Free energy of the Ising model with four-spin terms on the square lattice

The infinite square lattice has a site at each integer (x,y). Bonds join sites that differ by (1,0) or (0,1). Each site has a spin + or −, and δᵢⱼ is 1 for equal spins and 0 otherwise. Likewise tᵢⱼₖₗ = 1 marks four spins whose product is +. The Boltzmann weight has a factor (5/2)^δᵢⱼ for each bond and (2/3)^(tᵢⱼₖₗ) for each set of four sites that form a ring of bonds. Bound κ = lim Z^(1/N), where Z sums these weights on a rectangle of N sites with free boundaries. The free energy per site is −kT ln κ.

Bounds are rounded outwards (lower ones down, upper ones up), and the gaps between them come from the printed numbers.

Let λₙ and μₙ be the growth factors of Z per row on an open strip and on a cylinder, with rows of n sites. Building Z column by column instead uses a matrix S that is symmetric, because the weights are mirror symmetric. Rayleigh's principle for S, with half of a strip as trial vector, gives κ^(n−m) ≥ λₙ/λₘ for odd m < n, and tr Sⁿ gives κⁿ ≤ μₙ for even n (Calkin–Wilf).

Each growth factor is the top eigenvalue of a transfer matrix T. Rows equivalent under spatial symmetry or exchanging + with − form one class. Entry (i, j) sums the weights of all rows of class j that can follow one of class i.

Strip of 1, on + alone: λ₁ = 7/2.
Strip of 2, on ++, +−: 12T = [145 60; 150 58], so λ₂ = (203 + 3√4841)/24 ≈ 17.155.
Cylinder of 2, joined both ways round, on ++, +−: 36T = [725 180; 1125 116], so μ₂ = (841 + 3√131209)/72 ≈ 26.773.
Strip of 3, on +++, ++−, +−+: 144T = [6650 4200 1260; 5250 5810 840; 7875 4200 1064] maps (47, 46, 51) to (570010, 556850, 617589), so 556850/46 ≤ 144λ₃ ≤ 570010/47. Numerically, λ₃ ≈ 84.148.
Cylinder of 3, on +++, ++−: 432T = [33250 18900; 39375 17920] has the characteristic factor x² − 51170x − 148347500, so μ₃ ≈ 124.82.
Strip of 4, on ++++, +++−, ++−+, ++−−, +−+−, +−−+: 864T = [160250 87000 52200 30000 10800 18000; 108750 109100 39000 65250 10440 17400; 163125 97500 43640 43500 6960 26100; 75000 130500 34800 64100 7200 27000; 168750 130500 34800 45000 10256 12000; 112500 87000 52200 67500 4800 25640] maps (53, 51, 56, 49, 59, 51) to (18878650, 18212460, 19935205, 17522000, 20970154, 18221040), so 20970154/59 ≤ 864λ₄ ≤ 17522000/49. Numerically, λ₄ ≈ 412.78.

Each eigenvalue lies between a Rayleigh quotient and the largest ratio (Tv)ᵢ/vᵢ of a positive vector (Collatz–Wielandt), and what follows uses those enclosures unrounded, or the exact values. The table skips some odd n, takes the best m, and gives the least gap so far in ln κ over the estimated entropy, Δ ≈ 0.52 per site.
n | m | κ ≥ | κ ≤ | gap/Δ | time
2 | 1 | 4.9015 | 5.1744 | 10% | <0.01 s
3 | 1 | 4.9032 | – | 10% | <0.01 s
4 | 3 | 4.9053 | 4.9465 | 1.6% | <0.01 s
5 | 3 | 4.9054 | – | 1.6% | <0.01 s
6 | 5 | 4.9055 | 4.9163 | 0.42% | <0.01 s
8 | 7 | 4.9056 | 4.9090 | 0.13% | <0.01 s
10 | 9 | 4.9056 | 4.9068 | 0.047% | 0.02 s
12 | 11 | 4.90561 | 4.90606 | 0.018% | 0.04 s
14 | 13 | 4.90561 | 4.90579 | 0.0071% | 0.2 s
16 | 15 | 4.905612 | 4.905681 | 0.0027% | 0.8 s

Altogether 1.590379 ≤ ln κ ≤ 1.590394. With all weights raised to the powers 1 ∓ 0.01, μ₁₆ gives κ ≤ 4.853758 and κ ≤ 4.958349. As ln κ is convex in that power, chords to κ ≥ 4.905612 bound its slope, the mean log weight per site: 1.0626 ≤ ⟨ln w⟩ ≤ 1.0693. So the entropy has 0.5210 ≤ ln κ − ⟨ln w⟩ ≤ 0.5278.